Ground state of a quantum tree with eight Dirichlet ends

The wires are BC, DE, DF, DG, GH, GI, HJ, JK, KL, AO, CO, CO, FO, KO of length 1; AB, AD, JM, BO, FO, HO of length 2. On each, the Hamiltonian is −d²/dx². At an end marked O, ψ = 0. At the vertices A to M, ψ is continuous and its outgoing slopes add up to zero. Bound the lowest level λ₁.

Bounds are rounded outwards (lower ones down, upper ones up), and the tabulated energies are rounded up. Gaps come from the printed bounds.

The total length is 26, and cutting DE, GI, JM or KL would isolate a part from O, so rearrangement onto an interval with one free end gives λ₁ ≥ π²/2704 ≥ 0.00365.

The torsion function w solves −w″ = 1. Its vertex values, named after the vertices, obey Σ(own − neighbour's)/ℓ = Σℓ/2, summed over a vertex's wires, of lengths ℓ:

4A − B − D = 5
−A + 4B − 2C = 5
−2B + 6C = 3
−A + 7D − 2E − 2F − 2G = 5
−2D + 2E = 1
−2D + 5F = 4
−2D + 6G − 2H − 2I = 3
−2G + 5H − 2J = 4
−2G + 2I = 1
−2H + 5J − 2K − M = 4
−2J + 6K − 2L = 3
−2K + 2L = 1
−J + M = 2

So (A, B, C, D, E, F, G, H, I, J, K, L, M) = (1392, 1134, 577, 2444, 2643, 1296, 2924, 2608, 3123, 2800, 1798, 1997, 3596)/398.

wire | ℓ | w, with x from the first end | maximum | ∫w | ∫w²
AB | 2 | 696/199 + 269x/398 − x²/2 | 3.726 at x = 269/398 | 7.01 | 24.71
AD | 2 | 696/199 + 462x/199 − x²/2 | 6.141 at D | 10.30 | 54.30
BC | 1 | 567/199 − 179x/199 − x²/2 | 2.849 at B | 2.23 | 5.15
DE | 1 | 1222/199 + x − x²/2 | 6.641 at E | 6.47 | 41.94
DF | 1 | 1222/199 − 949x/398 − x²/2 | 6.141 at D | 4.78 | 23.56
DG | 1 | 1222/199 + 679x/398 − x²/2 | 7.347 at G | 6.83 | 46.73
GH | 1 | 1462/199 − 117x/398 − x²/2 | 7.347 at G | 7.03 | 49.52
GI | 1 | 1462/199 + x − x²/2 | 7.847 at I | 7.68 | 59.01
HJ | 1 | 1304/199 + 391x/398 − x²/2 | 7.035 at x = 391/398 | 6.88 | 47.32
JK | 1 | 1400/199 − 803x/398 − x²/2 | 7.035 at J | 5.86 | 34.87
JM | 2 | 1400/199 + 2x − x²/2 | 9.035 at M | 16.74 | 140.78
KL | 1 | 899/199 + x − x²/2 | 5.018 at L | 4.85 | 23.55
AO | 1 | 696/199 − 1193x/398 − x²/2 | 3.497 at A | 1.83 | 4.38
BO | 2 | 567/199 − 169x/398 − x²/2 | 2.849 at B | 3.52 | 7.58
CO | 1 | 577/398 − 189x/199 − x²/2 | 1.450 at C | 0.81 | 0.83
CO | 1 | 577/398 − 189x/199 − x²/2 | 1.450 at C | 0.81 | 0.83
FO | 1 | 648/199 − 1097x/398 − x²/2 | 3.256 at F | 1.71 | 3.81
FO | 2 | 648/199 − 125x/199 − x²/2 | 3.256 at F | 3.92 | 9.51
HO | 2 | 1304/199 − 453x/199 − x²/2 | 6.553 at H | 7.22 | 33.26
KO | 1 | 899/199 − 1599x/398 − x²/2 | 4.518 at K | 2.34 | 7.19

For a positive function, the least value of −w″/w is a lower bound (Barta), so λ₁ ≥ 1/max w ≥ 0.1106. As a trial state, w gives λ₁ ≤ ∫w/∫w² ≈ 108.8/618.8, at most 0.1759.

Grounding one more vertex (ψ = 0 there) gives a lowest level of at most λ₂. The new torsion function peaks at 8.726 for A, 8.966 for B, 9.016 for C, 15/2 for D, 8.306 for E, 8.550 for F, 70/11 for G, 14/3 for H, 7.569 for I, 5.328 for J, 6.707 for K, 7.542 for L and 6.707 for M. With H grounded it has A = 784/271, B = 723/271, C = 753/542, D = 1058/271, E = 2387/542, F = 640/271, G = 800/271, I = 1871/542, J = 8/3, K = 7/3, L = 17/6, M = 14/3 and peaks at M, so Barta gives λ₂ ≥ 0.214.

With more digits, the energy of w is 108.83/618.81 ≈ 0.1759, and its variance is 26/618.81 − 0.1759² ≈ 0.01108. Temple's bound is 0.1759 − 0.01108/(0.214 − 0.1759), which leaves nothing. Each further step solves −v″ = w and replaces w by v. The table gives its energy and variance, and Temple's bound both with λ₂ ≥ 0.214 and with λ₂ ≥ 0.309, which an exact count of levels proves.

step | upper | variance | lower, with 0.214 | with 0.309 | smaller gap/upper | time so far
1 | 0.1759 | 0.01108 | no bound | 0.0926 | 47% | <1 ms
2 | 0.16233 | 0.000529 | 0.1520 | 0.1587 | 2.2% | 3 ms
3 | 0.160513 | 8.81×10⁻⁵ | 0.15886 | 0.15991 | 0.38% | 6 ms
4 | 0.16014 | 2.0×10⁻⁵ | 0.15976 | 0.16000 | 0.087% | 10 ms